The fourth electron miniband of a GaAs/AlGaAs superlattice with seven layers in 47 nm

At zero in-plane momentum, an electron's envelope u(z) has H = −(d/dz) p (d/dz) + V, with p = (38.1/m) meV nm² for a relative mass m. These model layers repeat without end:

layer | material | d (nm) | V (meV) | m
1 | Al0.2Ga0.8As | 1.5 | 165 | 0.084
2 | GaAs | 12 | 0 | 0.067
3 | Al0.1Ga0.9As | 5 | 85 | 0.075
4 | Al0.4Ga0.6As | 2.5 | 330 | 0.1
5 | GaAs | 12 | 0 | 0.067
6 | Al0.3Ga0.7As | 2 | 250 | 0.092
7 | GaAs | 12 | 0 | 0.067

Enclose miniband 4 for all Bloch vectors, in meV.

All bounds are rounded outwards (lower ones down, upper ones up). Widths, gaps and percentages come from the printed bounds.

A free (Neumann) cut lets u jump, so it can only lower the levels. A hard (Dirichlet) one forces u = 0, and can only raise them. Neither leaves any dependence on the Bloch vector. Cutting all seven interfaces leaves boxes with levels V + p(jπ/d)², from j = 0 if free and j = 1 if hard. Here p ≈ 453.6, 568.7, 508.0, 381.0, 568.7, 414.1, 568.7 and pπ²/d² ≈ 1990, 38.98, 200.6, 601.7, 38.98, 1022, 38.98. Rounded outwards, the free levels start 0, 0, 0, 38, 38 and the hard ones 39, 39, 39, 156, 156.

Cutting through the middles of layers 1, 4 and 6 leaves three wells.

between layers | lowest free levels ≥ | lowest hard levels ≤
1 and 4 | 15.24, 64.47, 136.72 | 22.86, 87.23, 170.66
4 and 6 | 20.32, 82.40 | 26.86, 107.87
6 and 1 | 15.41, 68.35 | 28.54, 114.45

Sorted, these put miniband 4 in [64.47, 87.23] and miniband 5 above 68.35, which doesn't separate them.

Each level is certified by a count. A layer's solution with end values u and w gives ⟨H − E⟩ = a(u² + w²) − 2buw, where q = √(|E − V|/p), a = pq cot qd and b = pq/sin qd (hyperbolic if E < V). Adding these forms gives an exact Schur complement, a cyclic matrix in which neighbouring interfaces couple by −b (the last by +b if u is antiperiodic). So the levels below E number Σ ⌊qd/π⌋, over layers with E > V, plus that matrix's negative pivots (Wittrick–Williams).

By Floquet theory the bottom of miniband 4 is the fourth antiperiodic level. At E = 67.86, with p and q unrounded in the later columns:

layer | E − V | q | qd | a | b
1 | −97.14 | 0.4628 | 0.694 | 349.4590 | 279.3951
2 | 67.86 | 0.3454 | 4.145 | 125.0884 | −232.8866
3 | −17.14 | 0.1837 | 0.918 | 128.6793 | 88.6072
4 | −262.14 | 0.8295 | 2.074 | 326.1812 | 80.7394
5 | 67.86 | 0.3454 | 4.145 | 125.0884 | −232.8866
6 | −182.14 | 0.6632 | 1.326 | 316.2802 | 156.8548
7 | 67.86 | 0.3454 | 4.145 | 125.0884 | −232.8866

From the interface before layer 1, the diagonal is 474.5474, 474.5474, 253.7677, 454.8605, 451.2696, 441.3686, 441.3686 and the corner entry −232.8866. These rounded entries have pivots 475, 310, 78.8, 355, 433, 316, 0.082, of the same signs as the exact ones, so the count is 3 + 0 = 3 and the bottom is above 67.86.

The top of miniband 4 is the fourth periodic level. At E = 68.37:

layer | E − V | q | qd | a | b
1 | −96.63 | 0.4616 | 0.692 | 349.219 | 279.509
2 | 68.37 | 0.3467 | 4.161 | 121.291 | −231.496
3 | −16.63 | 0.1809 | 0.905 | 127.913 | 88.960
4 | −261.63 | 0.8287 | 2.072 | 325.905 | 80.829
5 | 68.37 | 0.3467 | 4.161 | 121.291 | −231.496
6 | −181.63 | 0.6623 | 1.325 | 316.004 | 156.971
7 | 68.37 | 0.3467 | 4.161 | 121.291 | −231.496

From the interface before layer 1, the diagonal is 470.510, 470.510, 249.204, 453.818, 447.196, 437.295, 437.295 and the corner entry 231.496. These rounded entries have pivots 471, 304, 73.2, 346, 428, 312, −0.49, of the same signs as the exact ones, so the count is 3 + 1 = 4 and the top is below 68.37.

Bisecting on the same count gives the levels for each choice of cut:

cut at | bottom ≥ | top ≤ | excess over the last row's width | time
every interface | 38 | 156 | 2.3×10⁴% | –
every barrier | 64.47 | 87.23 | 4443% | 0.6 s
middle of layer 1 only | 64.6 | 86.2 | 4211% | 0.1 s on average
middle of layer 2 only | 28.0 | 68.5 | 7984% | –
middle of layer 3 only | 63.65 | 72.48 | 1662% | –
middle of layer 4 only | 67.854 | 68.381 | 5.2% | –
middle of layer 5 only | 26.4 | 85.3 | 1.2×10⁴% | –
middle of layer 6 only | 66.30 | 70.35 | 708% | –
middle of layer 7 only | 26.4 | 81.7 | 1.1×10⁴% | –
no cut | 67.861 | 68.362 | – | 88 ms

The free cut in layer 1 loses about 3.3 at the bottom. Adding γu² just after it and subtracting γu² just before it changes nothing in the uncut crystal, but makes the bound 66.440 at γ = 22, 67.861 at γ = 45 and 62.269 at γ = 90 meV nm. These γ are chosen from the uncut crystal's edge state, as about half, once and twice its p(du/dz)/u ≈ 44.9 there.

With no cut, the bottom is also at most 67.862 and the top at least 68.361, so the width lies in [0.499, 0.501]. Miniband 3 ends in [26.029, 26.030], so the gap below lies in [41.831, 41.833]. Miniband 5 starts in [87.423, 87.424], so the gap above lies in [19.061, 19.063].